Nucleation of superconductivity in a film in a stepped magnetic field

The linearized Ginzburg–Landau operator H = −∂²/∂x² + (−i∂/∂y − A(x))² acts in the continuum strip, with ∂ψ/∂x = 0 at x = 0 and ∂ψ/∂x = −½ψ at x = 1.5. The field B = A′ is 0 for 0 < x < 1 and 0.5 for 1 < x < 1.5, and A(0) = 0. Enclose E, the bottom of the spectrum.

Bounds are rounded outwards (lower ones down, upper ones up), and the least values of G and the parabolas' minima are rounded down. Gaps come from the printed numbers.

Here A = 0 and ½x − 0.5 in turn. For ψ = e^(iky)f(x), the potential for f is (A − k)², with lowest level E(k).

From above, take f = 9 − x² on 0 < x < 1.5.
x | ∫f² | ∫f′² | ∫Af² | ∫A²f²
0 to 1 | 376/5 | 4/3 | 0 | 0
1 to 1.5 | 4411/160 | 19/6 | 12493/3840 | 28267/53760
The best k is ⟨A⟩ ≈ 0.0317, with energy 0.0438 + 0.0051 − 0.0010 + 0.2217 (the last from the boundary), so E ≤ 0.270.

At k = 0, for any continuous F, expanding ∫(f′ + Ff)² ≥ 0 bounds E(k) by the least of G = F′ − F² + A².
x | F | G | least
0 to 0.25 | 0.24x | 0.24 − 0.0576x² | 0.236
0.25 to 0.5 | −0.01 + 0.28x | 0.2799 + 0.0056x − 0.0784x² | 0.263
0.5 to 0.75 | −0.01 + 0.28x | 0.2799 + 0.0056x − 0.0784x² | 0.240
0.75 to 1 | −0.04 + 0.32x | 0.3184 + 0.0256x − 0.1024x² | 0.241
1 to 1.25 | −0.08 + 0.36x | 0.6036 − 0.4424x + 0.1204x² | 0.238
1.25 to 1.5 | −0.13 + 0.4x | 0.6331 − 0.396x + 0.09x² | 0.241
The boundary terms have the right sign, as F(0) = 0 ≥ 0 and F(1.5) = 0.47 ≤ 0.5, so E(0) ≥ 0.236, against an uncertified estimate of 0.269.

A ranges from 0 to 0.25, and beyond those k the potential only rises. In between, E(k) − k² is a minimum of functions linear in k, so it's concave and lies above its chords. Fine step potentials bound E(k) at each node:
k | E(k) ≥ | parabola below E back to the last node (rounded) | its minimum
0 | 0.269 | – | –
0.25 | 0.316 | k² − 0.0620k + 0.2690 | 0.268 at 0.03
The weakest stretch, 0 to 0.25, gives E ≥ 0.268.

Finite elements at k = 0.03 give E ≤ 0.268390. With each E(k) bounded to five places:
nodes | weakest k | lower | gap/max abs(B) | seconds
2 | 0.03 | 0.268369 | 4.2e-5 | 0.03
With 2 nodes, the parabolas stay above the unrounded upper bound outside [0, 0.25], so any minimizing k lies there.

At k = 0.03, ⟨x⟩ ≈ 0.67, ⟨(A − k)²⟩ ≈ 0.00393 and E″ ≈ 2.0, and the regions hold 0.7423 and 0.2577 of the state (uncertified).